O(6) quantum rotors on the rectangular lattice

Each site of the infinite rectangular lattice has a unit vector n with 6 components, whose squared angular momentum L² has levels l(l + 4). A site has 2 horizontal bonds and 2 vertical bonds.
H = ½ Σ L_i² − 10 Σ_horizontal n_i·n_j − 5 Σ_vertical n_i·n_j.
Bound the ground-state energy per site, e.

Bounds are rounded outwards (lower ones down, upper ones up). Gaps come from the printed bounds.

Write the coupling as −15n·γn, where the matrix γ has 1/3 on horizontal bonds and 1/6 on vertical bonds. Then −1 ≤ γ ≤ 1, and dropping L² gives e ≥ −15. Next give each bond the share |γ_ij| of its ends' kinetic energy. Its ground state is rotation invariant, and there it is |γ_ij| times the pendulum L² − 30 cos θ, with cos θ = n_i·n_j, which is tridiagonal on the zonal harmonics C_l, since cos θ C_l = ((l + 4)C_(l+1) + l C_(l−1))/(2l + 4). Its off-diagonal entries are negative, so putting any positive numbers in place of the C_l bounds it by the least ratio of a row's value to its C_l. Successive ratios C_l/C_(l−1) = 0.487, 0.375, 0.295, 0.242, 0.266, 1, 1, … give at least −14.65. The shares add up to ½ per site, so e ≥ −7.325.

Completing a square gives L_i² ≥ div F_i − F_i² for any tangent field F_i. For a matrix B = b(γ), let F_i be the part of (Bn)_i tangent to the sphere, and s = n_i·(Bn)_i. Then L_i² ≥ 5(B_ii − s) + s² − (Bn)_i², and s² − 5s ≥ −25/4. What is left of H is a quadratic form in unit vectors, which its extreme eigenvalue bounds, so
e ≥ (5/2) tr b − 25/8 − ½ max(b² + 30γ),
with the trace taken per site and the maximum over −1 ≤ γ ≤ 1. Closed walks, with steps u = 1/3 and v = 1/6, give tr γ² = 2u² + 2v² = 5/18, tr γ⁴ = 6u⁴ + 24u²v² + 6v⁴ = 11/72 and tr γ⁶ = 20u⁶ + 180u⁴v² + 180u²v⁴ + 20v⁶ ≈ 0.105, while tr γ = tr γ³ = tr γ⁵ = 0.
b = 4.7 − 3.19γ has tr b = 4.7 and b² + 30γ = 22.09 + 0.014γ + 10.1761γ² ≤ 32.281, so e ≥ −7.516.
b = 5.46 − 3.21γ − 1.47γ² has tr b ≈ 5.05167 and b² + 30γ = 29.8116 − 5.0532γ − 5.7483γ² + 9.4374γ³ + 2.1609γ⁴ ≤ 30.609, so e ≥ −5.801.
b = 5.5 − 2.73γ − 1.36γ² − 0.89γ³ has tr b ≈ 5.12222 and b² + 30γ = 30.25 − 0.03γ − 7.5071γ² − 2.3644γ³ + 6.709γ⁴ + 2.4208γ⁵ + 0.7921γ⁶ ≤ 30.271, so e ≥ −5.455.
The spherical model's b = √(30 − 30γ) has tr b ≥ 5.2239 by Gauss quadrature, so e ≥ −5.066, which is the spin-wave energy less 25/8.

From above, independent rotors with |ψ|² = exp(κ cos θ) have ⟨cos θ⟩ = m(κ) = I₃(κ)/I₂(κ) and energy (5/8)κm − 15m². At κ = 8.4, m = 0.73226 and e ≤ −4.198. The bound from a Jastrow state, |ψ|² = exp(−0.23 × potential energy), is only −2.027. If |ψ|² is the distribution of the directions of correlated Gaussian vectors, the bound is only −3.950.

The table collects the lower bounds, by the degree of b. Gaps to −4.198 are relative to the best trial state's |e|, 4.198.
method | e ≥ | gap | seconds
single bonds | −7.325 | 74% | –
degree 1 | −7.516 | 79% | 0.007
degree 2 | −5.801 | 38% | 0.008
degree 3 | −5.455 | 30% | 0.01
degree 5 | −5.192 | 24% | 0.02
degree 8 | −5.108 | 22% | 0.09
square root | −5.066 | 21% | 0.1
So −5.066 ≤ e ≤ −4.198. Second-order perturbation theory gives −(100 + 25)/30 ≈ −4.167, above a trial state. Spin waves give −15 + 5/2 × 5.224 ≈ −1.94, above a trial state.
The structure factor S(k) averages to n² = 1 over the zone. For k ≠ 0, reflection positivity caps each component's susceptibility at 1/ε, with ε = 30(1 − γ(k)), and its double commutator with H is 5/6. So S(k) ≤ ½√(30/ε), whose average is at most ½√30 × 0.24. The rest, at least 0.34, must sit at k = 0, which proves long-range order.

With the coupling scaled, and the better lower bound's gap relative to the size of the upper bound:
factor | e ≥ (bonds) | e ≥ (square root) | e ≤ | state | gap
1/8 | −0.2252 | −0.0786 | −0.0623 | Jastrow | 26%
1/4 | −0.818 | −0.321 | −0.226 | Jastrow | 42%
1/2 | −2.63 | −1.40 | −0.95 | Gaussian | 47%
2 | −18.33 | −14.66 | −13.49 | product | 8.7%
4 | −42.68 | −37.01 | −35.45 | product | 4.4%
16 | −203.52 | −190.89 | −188.04 | product | 1.5%